Gap of a frustration-free condensate with 4 modes

N bosons with annihilators a, b, c, d have the Hamiltonian H/N, where H = B₁†B₁ + 2B₂†B₂ + B₃†B₃ + B₄†B₄ + B₅†B₅ + B₆†B₆ + B₇†B₇ and
B₁ = a² − b²
B₂ = 2a² − cd
B₃ = 2ac − ad
B₄ = ac − b²
B₅ = ad − bd
B₆ = 2ad − d²
B₇ = 4c² − d²
Bound the least nonzero level Δ as N → ∞.

All bounds are rounded outwards (lower ones down, upper ones up). The percentage width comes from the printed bounds.

H is a sum of positive terms hᵢⱼ, one for each pair of particles. On monomials in the creation operators it acts by differentiation, and is an integer matrix. Two particles: H = [[18,0,0,−2,0,0,−4,0], [0,5,−2,−2,0,0,0,0], [0,−2,6,0,−1,0,0,−4], [−2,−1,0,4,0,0,0,0], [0,0,−1,0,1,0,0,0], [0,0,0,0,0,32,0,−8], [−8,0,0,0,0,0,2,0], [0,0,−2,0,0,−8,0,4]] on a²,ac,ad,b²,bd,c²,cd,d²; and H = 0 on any other pair. So a pair term has norm at most 34.144.

Upper bounds. A condensate φ on which every B vanishes has zero energy. Move one boson to an eigenvector of the weighted sum of ∇B∇Bᵀ/|φ|². That state is an eigenstate of H/N up to an error of order 1/√N, so each nonzero eigenvalue x is at least Δ. For example, by amplitudes a:b:c:d,
1:1:1:2 has [[57,−10,−15,−16], [−10,12,−2,0], [−15,−2,77,−30], [−16,0,−30,23]]/7, x(49x³ − 1183x² + 7870x − 10360) = 0, so Δ ≤ 1.7376.

Lower bounds. H² sums products of pair terms that coincide (≥ 0), share one particle (T) or are disjoint (R ≥ 0). If T + tR ≥ κH for n particles and some fixed t, averaging over the n-subsets of N particles gives T + tR(n − 3)/(N − 3) ≥ κH(N − 2)/(n − 2). For large N the left side is at most H², so Δ ≥ κ/(n − 2).

Lower bounds on Δ as n grows. Knabe's version uses only the n-particle gap ε and the pair term's norm, and the other columns are κ/(n − 2):
n | largest matrix | gap ε of H ≥ | Knabe (ε − 34.144)/(n − 2) | t = 0 | t = 1 | t = 100 | seconds
3 | 20 | 0.9629 | none | fails (≈ −6.2) | fails (≈ −6.2) | fails (≈ −6.2) | 0.02
4 | 35 | 3.424 | none | fails (≈ −3.2) | fails (≈ −1.9) | 1.43 | 0.03
5 | 56 | 5.327 | none | fails (≈ −1.8) | fails (≈ −0.15) | 1.702 | 0.04
7 | 120 | 9.056 | none | fails (≈ −0.41) | 1.06 | 1.724 | 0.07
10 | 286 | 14.45 | none | 0.494 | 1.34 | 1.7302 | 0.4

So 1.7302 ≤ Δ ≤ 1.7376, a width of 0.43% of the upper bound. A worst state (uncertified) at n = 10, t = 100 has mean composition 13:21:13:53%, against 14.3:14.3:14.3:57.1% for the best condensate above.